Moment hierarchy for the spin-1 Heisenberg model on the pyrochlore lattice

Spins 1 sit on the infinite pyrochlore lattice (corner-sharing tetrahedra). Its 3D cell has four sites (A1 to A4), and A2(0,0,−1) is A2 shifted by (0,0,−1) cells. Each cell's twelve bonds are equivalent, with J = 1: A1–A2, A1–A2(0,0,−1), A1–A3, A1–A3(1,0,0), A1–A4, A1–A4(0,1,0), A2–A3, A2–A3(1,0,1), A2–A4, A2–A4(0,1,1), A3–A4, A3–A4(−1,1,0).
H = Σ J Sᵢ·Sⱼ counts each bond once, with ħ = 1. Bound the ground-state energy per site, e.

Bounds and proved ranges are rounded outwards (lower ends down, upper ends up), and a tiny safety margin can shift even round values. Gaps and percentages come from the printed numbers.

Let c be the mean of ⟨S·S⟩ over the bonds. Then e = 3c. Adding angular momenta shows 6c ≥ −4 on a tetrahedron (A1, A2, A3, A4). Multiplying by 0.5 gives e ≥ −2.0000.

Any state bounds e from above. These repeat a unit along the given cell vectors, perhaps with commuting or disjoint gates on top, so that interval arithmetic can evaluate them on the infinite lattice.
optimized unit | repeated by | e ≤
four unentangled spins | (1,0,0) (0,1,0) (0,0,1) | −1 + 10⁻⁶
four spins with 12 commuting gates exp(−iθSᶻSᶻ), one a bond, in local axes | (1,0,0) (0,1,0) (0,0,1) | −1.3534
two 10-site clusters | (1,0,0) (1,−2,1) (0,1,2) | −1.2665
one 8-site cluster joined by two 3-site gates | (1,0,0) (1,−1,1) (0,1,1) | −1.3900

The matrix ⟨P†Q⟩ over any list of operators is positive semidefinite in every state. A ground state averaged over symmetries keeps its energy, so entries can be equated under translations and 48 point operations, and many vanish or coincide by spin symmetries and time reversal. Optimizing over the remaining entries, or moments, is a semidefinite program, whose dual certificate is verified in interval arithmetic. The list is centred on A1, with 1 included, and reach is the sum of an operator's sites' distances from the centre, in bonds. For example, with A1, A2, A3 as sites 0 to 2, the matrix's real part, summed over components, includes
P \ Q | S₀ | S₁ | S₂ | iS₀×S₁ | iS₀×S₂
S₀ | 2 | c | c | −c | −c
S₁ | c | 2 | c | c | 0
S₂ | c | c | 2 | 0 | c
iS₀×S₁ | −c | c | 0 | 4 − c − ⟨(S₀·S₁)²⟩ | 2c − Re⟨(S₀·S₁)(S₀·S₂)⟩
iS₀×S₂ | −c | 0 | c | 2c − Re⟨(S₀·S₁)(S₀·S₂)⟩ | 4 − c − ⟨(S₀·S₂)²⟩

rung | operators added (how many) | moments | e ≥ | relative gap to −1.3900 | seconds
1 | Sᵢ to reach 1 (7) | 3 | −2.0001 | 44% | <0.1
2 | Sᵢ to reach 3 (73) | 37 | −2.0001 | 44% | <0.1
3 | Sᵢ·Sⱼ on bonds to reach 6 (168) | 211 | −2.0001 | 44% | 0.2
4 | Sᵢ×Sⱼ on bonds to reach 5 (102) | 421 | −1.6698 | 20% | 0.7
5 | rank-2 SᵢSⱼ on bonds to reach 6 (168) | 535 | −1.6698 | 20% | 1
6 | products of spins two steps apart to reach 2 (81) | 1103 | −1.6598 | 19% | 2
7 | three-spin products to reach 2 (60) | 1236 | −1.5995 | 15% | 3
8 | Sᵢ·Sⱼ on bonds to reach 8 (360); rank-2 SᵢSⱼ on bonds to reach 8 (360); products of spins two steps apart to reach 3 (189); three-spin products to reach 5 (356) | 5417 | −1.5756 | 13% | 120
Rank 2 is the symmetric traceless part of the tensor product, and pairs two steps apart get all three products. Three-spin products live on connected triples, as Sᵢ(Sⱼ·Sₖ) and Sᵢ·(Sⱼ×Sₖ). A * marks a valid bound from a solve that stopped short.

Starting from rung 7's −1.5995, each group of operators is either dropped or extended by one shell, and the extensions' gains were used to choose rung 8:
operators | e ≥ if dropped | next reach (how many) | moments | e ≥ if extended
Sᵢ | −1.6649 | 4 (151) | 1513 | −1.5995
Sᵢ·Sⱼ on bonds | −1.6232* | 7 (270) | 1454 | −1.5991
Sᵢ×Sⱼ on bonds | −1.6916 | 6 (168) | 1236 | −1.5995
rank-2 SᵢSⱼ on bonds | −1.5995 | 7 (270) | 1887 | −1.5995
products of spins two steps apart | −1.6013 | 3 (189) | 1663 | −1.5980
three-spin products | −1.6598 | 3 (140) | 1539 | −1.5771
Of the extensions that were run, that of three-spin products gains most, 0.0224 or 11% of that rung's gap.

Rung 8 raises the −2.0000 worked out above to −1.5756, with a separate certificate that isn't printed. So −1.5756 ≤ e ≤ −1.3900, which is 0.3900 to 0.5756 below the unentangled state's −1. Minimizing and maximizing a mean under rung 7 and e ≤ −1.3900 bounds it too.
symmetry-averaged mean | rung 8, uncertified | proved range
S·S on A1–A2(1,0,0) (2 steps) | 0.129 | −0.341 to 0.449
S·S on A1–A1(1,0,0) (2 steps) | 0.128 | −0.560 to 0.947
S·S on A1–A1(1,−1,0) (3 steps) | −0.094 | ≥ −0.789
S·S on A1–A2(1,−1,0) (3 steps) | −0.008 | −0.559 to 0.536
S·S on A1–A1(1,1,1) (4 steps) | −0.007 | ≥ −1.511